Ground-state bootstrap of an anharmonic well in a magnetic field

A spinless particle of unit mass and charge moves in ℝ², with ħ = 1, in a uniform field B = 0.5 across the plane. H = ½(p − A)² + V, with A = ½B(−y, x) and
  V = 0.25(x² − 1)² + 2(y − x²/2)².
Bound the ground energy E₀ on both sides.

Bounds, including those on trial energies, are rounded outwards (lower ones down, upper ones up). Widths, growth factors and percentages come from the printed numbers, and keep two significant digits.

Expanded,
  H = 0.5p_x² + 0.5p_y² − 0.25xp_y + 0.25yp_x + 0.75x⁴ − 2x²y − 0.46875x² + 2.03125y² + 0.25.
Means are averaged over the symmetry x → −x with complex conjugation. The equations of motion are
  i[H, x] = p_x + 0.25y
  i[H, y] = p_y − 0.25x
  i[H, p_x] = 0.25p_y − 3x³ + 4xy + 0.9375x
  i[H, p_y] = −0.25p_x + 2x² − 4.0625y
and stationarity gives
  O = x: ⟨p_x⟩ + 0.25⟨y⟩ = 0
  O = p_y: (−4⟨p_x⟩ + 32⟨x²⟩ − 65⟨y⟩)/16 = 0
  O = xy: ⟨xp_y⟩ + ⟨yp_x⟩ − 0.25⟨x²⟩ + 0.25⟨y²⟩ = 0
  O = xp_x: (16⟨p_x²⟩ + 4⟨xp_y⟩ + 4⟨yp_x⟩ − 48⟨x⁴⟩ + 64⟨x²y⟩ + 15⟨x²⟩)/16 = 0
  O = yp_y: (16⟨p_y²⟩ − 4⟨xp_y⟩ − 4⟨yp_x⟩ + 32⟨x²y⟩ − 65⟨y²⟩)/16 = 0
No operator lowers the ground energy, so ⟨O†[H, O]⟩ ≥ 0:
  O = x − iy: −⟨xp_y⟩ + ⟨yp_x⟩ + 0.25⟨x²⟩ + 0.25⟨y²⟩ + 1 ≥ 0
  O = p_x + ip_y: (−4⟨p_x²⟩ − 4⟨p_y²⟩ + 48⟨x³p_y⟩ + 32⟨x²p_x⟩ − 64⟨xyp_y⟩ − 15⟨xp_y⟩ − 65⟨yp_x⟩ + 72⟨x²⟩ − 32⟨y⟩ + 25)/16 ≥ 0
  O = p_x − ip_y: (4⟨p_x²⟩ + 4⟨p_y²⟩ − 48⟨x³p_y⟩ − 32⟨x²p_x⟩ + 64⟨xyp_y⟩ + 15⟨xp_y⟩ + 65⟨yp_x⟩ + 72⟨x²⟩ − 32⟨y⟩ + 25)/16 ≥ 0
  O = p_x − ix: (−32⟨p_x²⟩ + 8⟨xp_y⟩ − 8⟨yp_x⟩ − 96⟨x⁴⟩ + 128⟨x²y⟩ + 174⟨x²⟩ − 64⟨y⟩ + 1)/32 ≥ 0
  O = p_y − iy: (−32⟨p_y²⟩ + 8⟨xp_y⟩ − 8⟨yp_x⟩ + 64⟨x²y⟩ − 130⟨y²⟩ + 81)/32 ≥ 0
Products of x and p are Weyl-ordered.

The lowest Landau level and V ≥ 0 give E₀ ≥ 0.25. With mixed moments, H equals 1.1 + v†Gv, where the positive pivots of G's Gaussian elimination show that it is a sum of squares:
  v = (ip_y, p_x, y, x², ix, 1), G = [0.5, 0.101, 1, −0.488, −0.125, 0; 0.101, 0.5, 0.125, 0, −0.229, 0; 1, 0.125, 2.03125, −1, −0.218, 0; −0.488, 0, −1, 0.75, 0.08, −0.294; −0.125, −0.229, −0.218, 0.08, 0.11925, 0; 0, 0, 0, −0.294, 0, 0.379], pivots ≈ 0.50, 0.48, 0.019, 0.25, 0.0014, 0.033
So E₀ ≥ 1.1.

By themselves, squares O†O with O above weight 2 add nothing, since their leading terms can't cancel. They count in the rows that impose both ⟨O†O⟩ ≥ 0 and ⟨O†[H, O]⟩ ≥ 0. The weights are 1 for x and 2 for y and each momentum. The table has the least and greatest ⟨H⟩ that the constraints allow, for all O up to a weight, from exactly checked semidefinite duals. The width between them is relative to E₀ − min V ≈ 1.55.

constraints | free moments | lower | upper | width | seconds
squares only | 11 | 1.13 | none | — | 0.01
both, weight 2 | 5 | 1.13 | 2.11 | 0.63 | 0.03
both, weight 3 | 11 | 1.5449 | 1.645 | 0.065 | 0.05
both, weight 4 | 19 | 1.55123 | 1.55157 | 2.2×10⁻⁴ | 0.1
both, weight 5 | 34 | 1.5513369 | 1.5513460 | 5.9×10⁻⁶ | 0.4
both, weight 6 | 46 | 1.55134029 | 1.55134033 | 2.6×10⁻⁸ | 2

A trial state with 46 oscillator states a mode gives E₀ ≤ 1.55134031. With constraints left out at weight 4, each bound's distance from the opposite end of the best interval, [1.55134029, 1.55134031], grows by the factor in brackets:

restriction | lower | upper
momenta appear in no product | 1.535 (×150) | 2.07 (×2300)
no product of two momenta | 1.5502 (×10) | 1.5536 (×9.8)
no O above weight 2 mixes variables | 1.512 (×360) | 1.75 (×860)
⟨O†[H, O]⟩ ≥ 0 only to weight 3, stationarity kept | 1.5479 (×31) | 1.644 (×400)
⟨O†O⟩ only to weight 3 | 1.5487 (×24) | 1.5579 (×29)

With ⟨H⟩ at most the trial state's energy, the constraints bound other means, beside uncertified values.

mean of | certified at weight 4 | an optimum with squares only
L = xp_y − yp_x | [0.05581, 0.05605] | 0.24
x² + y² | [0.8773, 0.8784] | 1.76
y | [0.26273, 0.26320] | 0.59
x² − y² | [0.17364, 0.17447] | 0.58
(x² + y²)² | [1.6056, 1.6077] | not fixed

The trial states (x + iy)ᵐ exp(−(x² + y²)/4v) have energies
  m = 0: 0.25/v + 0.25 + 1.5625v + 2.25v² ≤ 1.755 at v = 0.29
  m = 1: 0.5/v + 3.125v + 6.75v² ≤ 3.188 at v = 0.27
At B = 0, weight 4 and a trial state put the ground energy in [1.53067, 1.53078], so the diamagnetic shift is in [0.020560, 0.020671]. Keeping the zero-field state adds B²⟨x² + y²⟩/8 ≈ 0.02771, which is 34% above the shift's upper bound. In other fields, at weight 4:

B | E₀ | ⟨xp_y − yp_x⟩
0.25 | [1.53583, 1.53620] | [0.0279, 0.0282]
0.75 | [1.57659, 1.57692] | [0.0834, 0.0839]
1 | [1.61147, 1.61182] | [0.1107, 0.1114]